An entropy bound for a polygonal well

(a) A particle in the plane has H = −∇² + N² (ħ²/2m = 1), where N = max[3y − 2x, 2y − 2x, −y, 3x − 3y, 2x + y]. Enclose its lowest energy E₀.
(b) As in (a), with N = max[3x − 3y, 6x + y, 3y − 2x, 2y − 2x, −y].

Bounds are rounded outwards (lower ones down, upper ones up). Percentage gaps come from the rounded numbers as printed.

(a) Cut the polygon N ≤ 1 into triangles from the origin. The polygon's sides are
  3y − 2x = 1 from (1/4, 1/2) to (−1/2, 0): area 1/8, |∇N|² = 13
  2y − 2x = 1 from (−1/2, 0) to (−3/2, −1): area 1/4, |∇N|² = 8
  −y = 1 from (−3/2, −1) to (−2/3, −1): area 5/12, |∇N|² = 1
  3x − 3y = 1 from (−2/3, −1) to (4/9, 1/9): area 5/27, |∇N|² = 18
  2x + y = 1 from (4/9, 1/9) to (1/4, 1/2): area 7/72, |∇N|² = 5
So its area is A = 1/8 + 1/4 + 5/12 + 5/27 + 7/72 = 29/27, and |∇N|² has the mean μ = (13/8 + 2 + 5/12 + 10/3 + 35/72)/(29/27) = 849/116.

The logarithmic Sobolev inequality and Gibbs's principle give βE₀ ≥ 2 + ln(πβ/Z) for every β > 0, where Z = ∫exp(−βN²) = A/β. The best β makes the right side 2. The logarithmic Sobolev bound is E₀ ≥ 2√(π/A) = 2√(27π/29) = 6√87·√π/29 > 3.42.

The state exp(−aN²/2) has the energy μa + 1/a. The best width of the trial state gives E₀ ≤ 2√μ = 2√(849/116) = √24621/29 < 5.42.

So 3.42 ≤ E₀ ≤ 5.42, a gap of 37% of the upper bound. A grid gives about 4.32 (uncertified).

(b) The polygon's sides are
  3x − 3y = 1 from (−2/3, −1) to (4/21, −1/7): area 1/7, |∇N|² = 18
  6x + y = 1 from (4/21, −1/7) to (1/10, 2/5): area 19/420, |∇N|² = 37
  3y − 2x = 1 from (1/10, 2/5) to (−1/2, 0): area 1/10, |∇N|² = 13
  2y − 2x = 1 from (−1/2, 0) to (−3/2, −1): area 1/4, |∇N|² = 8
  −y = 1 from (−3/2, −1) to (−2/3, −1): area 5/12, |∇N|² = 1
So its area is A = 1/7 + 19/420 + 1/10 + 1/4 + 5/12 = 401/420, and |∇N|² has the mean μ = (18/7 + 703/420 + 13/10 + 2 + 5/12)/(401/420) = 3344/401.

The logarithmic Sobolev bound is E₀ ≥ 2√(π/A) = 2√(420π/401) = 4√42105·√π/401 > 3.62.

The best width of the trial state gives E₀ ≤ 2√μ = 2√(3344/401) = 8√83809/401 < 5.78.

So 3.62 ≤ E₀ ≤ 5.78, a gap of 37% of the upper bound. A grid gives about 4.46 (uncertified).